The ground-state spin of spins 1 on an octagonal bipyramid

All 10 sites have spin s = 1. H = Σ J Sᵢ·Sⱼ over 24 bonds:
J = 2 on 1–2, 1–8, 2–3, 3–4, 4–5, 5–6, 6–7, 7–8
J = 1 on 1–9, 1–10, 2–9, 2–10, 3–9, 3–10, 4–9, 4–10, 5–9, 5–10, 6–9, 6–10, 7–9, 7–10, 8–9, 8–10
Without diagonalizing, which total spin from 0 to 10 has the least energy E(S)? M is the total Sᶻ.

Bounds are rounded outwards (lower ones down, upper ones up). Differences and the percentage come from the printed bounds.

Lieb–Mattis fails on the loop 1–2–9–1, with its 3 antiferromagnetic bonds. A best collinear state turns 2, 4, 6, 8 down and frustrates 1–9, 1–10, 3–9, 3–10, 5–9, 5–10, 7–9, 7–10, for an energy −32 + 2×8 = −16 and |M| = 2. Others tie with it at |M| = 0.

S(A) sums the spins on the sites A, and a ⊗ b → c gives the sizes of two spins and of their sum. In a coupled state Sᵢ acts as gᵢS(A) (projection theorem), with g = 1 at first. Joining A to B adds the energy K times the product S(A)·S(B), where K = Σ J gᵢgⱼ over the bonds between them:
  Align S(1,3,5,7) to 4: g = 1/4.
  Align S(2,4,6,8) to 4: g = 1/4.
  Align S(9,10) to 2: g = 1/2.
  S(1,3,5,7) with S(9,10), 4 ⊗ 2 → 4: product (20 − 20 − 6)/2 = −3, K = 8×1×(1/4)×(1/2) = 1, energy −3; g scales by (20 − 3)/20 = 17/20 and 3/20.
  S(1,3,5,7,9,10) with S(2,4,6,8), 4 ⊗ 4 → 0: product (0 − 20 − 20)/2 = −20, K = 8×2×(17/80)×(1/4) + 8×1×(3/40)×(1/4) = 1, energy −20.
So min E ≤ −3 − 20 = −23, with S = 0. A matrix-product state certifies E(0) ≤ −25.193. Any sector with a lower bound above that is out.

Split H − 4M into solvable pieces and their symmetry images, whose minima add up to a lower bound. M′ is a piece's own M:
  S₁·S₂ − M′ is least at 1 ⊗ 1 → 0: −2 − 1×0 = −2; likewise S₁·S₈, S₂·S₃, S₃·S₄, S₄·S₅, S₅·S₆, S₆·S₇ and S₇·S₈
  0.25 S(1,2,9)² − 0.5M′ is least at spin 0: 0.25×0 − 0.5×0 = 0 [16 images]
Bonds in several pieces get their full J: 1 + 2×0.5 = 2 on 1–2; 2×0.5 = 1 on 1–9 (and bonds equivalent by symmetry). The pieces' fields total 2×1 + 4×0.5 = 4 on 1…8; 8×0.5 = 4 on 9, 10. Subtract the squares' s(s+1) terms, 24. The sum is −8×2 − 24 = −40, so at M = S, E(S) ≥ −40 + 4S. That reaches −25.193 at S ≈ 3.70, and excludes S ≥ 4.

A moment bound minimizes ⟨H⟩ requiring only ⟨O†O⟩ ≥ 0 for spin polynomials O of a given degree (at degree 3, scalars and vectors on connected sites), and that S² acts as S(S+1) in the moments used. Optimality adds two facts about a sector's lowest state: ⟨[H, Sᵢ·Sⱼ×Sₖ]⟩ = 0, and ⟨[O, [H, O]]⟩ ≥ 0 for O = Σ c Sᵢ·Sⱼ. Certified bounds on E(S) (costs are for S = 0), with a dash where one wasn't run:
S | multiplets | degree 1 (6 moments, <0.1 s) ≥ | degree 2 (76, <0.1 s) ≥ | + optimality (76, 0.2 s) ≥ | + degree 3 (474, 5 s) ≥ | trial ≤
0 | 603 | −36.001 | −25.720 | −25.579 | −25.258 | −25.193
1 | 1585 | −35.001 | −24.867 | −24.789 | −24.573 | −24.486
2 | 2025 | −33.001 | −22.899 | – | – | –
3 | 1890 | −30.001 | −19.868 | – | – | –
The spins not listed are already excluded.

Degree 1 removes none; degree 2 removes S = 1, 2 and 3. E(0) is enclosed to 0.065 (0.26% of 25.193). So the ground state has S = 0. The lowest level of another spin lies between −24.573 + 25.193 = 0.62 and −24.486 + 25.258 = 0.772 higher.

Uncertified, symmetrized ⟨Sᵢ·Sⱼ⟩ at S = 0 in the last relaxation (trial state in brackets), for one bond of each symmetry class: −1.20 (−1.20) on 1–2, −0.38 (−0.38) on 1–9.